Stretching zero-point energy of difluoroborane

Consider the 3 bonds of difluoroborane (SMILES FBF), leaving out all other motion: 1 and 2 are B–F (1.318 Å, a = 2.08 Å⁻¹); 3 is B–H (1.186 Å, a = 1.65 Å⁻¹). With Δrᵢ a bond's extension and aᵢ its Morse parameter, let xᵢ = aᵢΔrᵢ ∈ ℝ, pᵢ = −i∂/∂xᵢ and yᵢ = 1 − exp(−xᵢ). Wilson's kinetic matrix and B3LYP/def2-TZVPP force constants, rounded and without couplings under 0.4%, give symmetric matrices g and f. In cm⁻¹, H = p·gp + y·fy, with

p·gp = 10.5(p₁² + p₂²) + 49.7p₃² − 6.2p₁p₂ − 5.4(p₁p₃ + p₂p₃),
y·fy = 41600(y₁² + y₂²) + 36800y₃² + 10000y₁y₂ + 2500(y₁y₃ + y₂y₃).

Bound its lowest eigenvalue E. All claims are about this model, not about experiment.

Bounds, including any figure marked "at least", are rounded outwards (lower ones down, upper ones up); within lower bounds, ε and d·η/2 are rounded up, and the bonds' energies down, while the full N is shrunk slightly. The percentages below come from the printed numbers.

Uncoupled, each bond would be a Morse oscillator with energy √(gᵢᵢfᵢᵢ) − gᵢᵢ/4, in all 2·658.283 + 1339.965 = 2656.531. Since |2gᵢⱼpᵢpⱼ| ≤ ε(gᵢᵢpᵢ² + gⱼⱼpⱼ²) for ε = |gᵢⱼ|/√(gᵢᵢgⱼⱼ), and likewise for f, paying for the cross terms leaves the shares (0.585, 0.585, 0.762) of the gᵢᵢ and (0.847, 0.847, 0.936) of the fᵢᵢ. So E ≥ 2·463.68 + 1132.66 = 2060.02, and with one quantum in bond 1 the next level is at least 2978.18.

Completing a square with any vector field F(x) gives p·gp ≥ div F − F·g⁻¹F. Take F = N(y − η) for a matrix N with diagonal d, so that div F = Σdᵢ(1 − yᵢ), and put η = f⁻¹d/2. What remains is a quadratic form, and

E ≥ tr N − d·η/2 whenever f − Nᵀg⁻¹N ⪰ 0.

For N = diag(533.3, 533.3, 1242.9) that matrix has the pivots 11100, 9270, 5.89, and E ≥ 2309.5 − 13.09. The choice N = √(gf) makes the matrix vanish. Its trace is half the sum of the harmonic frequencies 1149.6, 1411.0, 2705.5, which before their rounding is at least 2633.06. It has d = (642.16, 642.16, 1348.75) and η = (0.00641, 0.00641, 0.0179), whose unrounded values give d·η/2 ≤ 16.19. A rounded version that passes the test exactly is N = [642.15, −63.36, −46.75; −63.36, 642.15, −46.75; −33.04, −33.04, 1348.74], which gives 2616.85.

From above, take the product of exp(−bᵢ(1 − mᵢ)xᵢ + bᵢyᵢ), with b = (62.94, 62.94, 27.21) and means ⟨y⟩ = m = (0.00661, 0.00661, 0.0179). Its energy is 1320.57 (kinetic) + 1320.70 (variances) + 16.45 (m·fm). Ritz's method multiplies it by polynomials in y. Each distance below is to the best opposite bound, 2617.0176 or 2617.0214, relative to the anharmonic correction 16.19.

method | bound | distance | time
N diagonal | ≥ 2296.41 | 1980% | 20 ms
N full (9 entries) | ≥ 2616.87 | 0.94% | 3 ms
degree 0 (1 function) | ≤ 2657.8 | 252% | 20 ms
degree 2 (10 functions) | ≤ 2618.6 | 9.8% | 20 ms
degree 4 (35 functions) | ≤ 2617.091 | 0.45% | 20 ms
degree 6 (84 functions) | ≤ 2617.0245 | 0.043% | 30 ms
degree 8 (165 functions) | ≤ 2617.0214 | 0.023% | 30 ms

Temple's inequality, with the variance 1.337 at degree 8 and the next level's bound 2978.18, gives E ≥ 2617.0176. That beats the full N. So 2617.0176 ≤ E ≤ 2617.0214 for difluoroborane, and the uncoupled value is too high by at least 39.

Forcing some entries of N to zero, and maximizing its trace again, shows what the 2 kinds of pair with the largest |NᵢⱼNⱼᵢ| are worth; the loss is the fall in the lower bound. Couplings are relative to the geometric mean of the diagonal, and the correlation of the y's is the Ritz state's.

pairs | bonds | in g | in f | correlation | loss
(1,2) | B–F, B–F | −0.295 | 0.120 | −0.212 | 120
(1,3) (2,3) | B–F, B–H | −0.118 | 0.032 | −0.070 | 140

For other masses, recalculate the full N, and the Ritz value at degree 8 with b and m adapted to the new g. A deuteron on bond 3 makes g₃₃ = 26.95 and 2259.56 ≤ E ≤ 2259.73.

Gaps and ratios use the printed bounds unless stated. Intermediate decimals and uncertified values are each rounded from full precision. The final lower bound is from Temple's inequality. The rounded N that is printed proves less.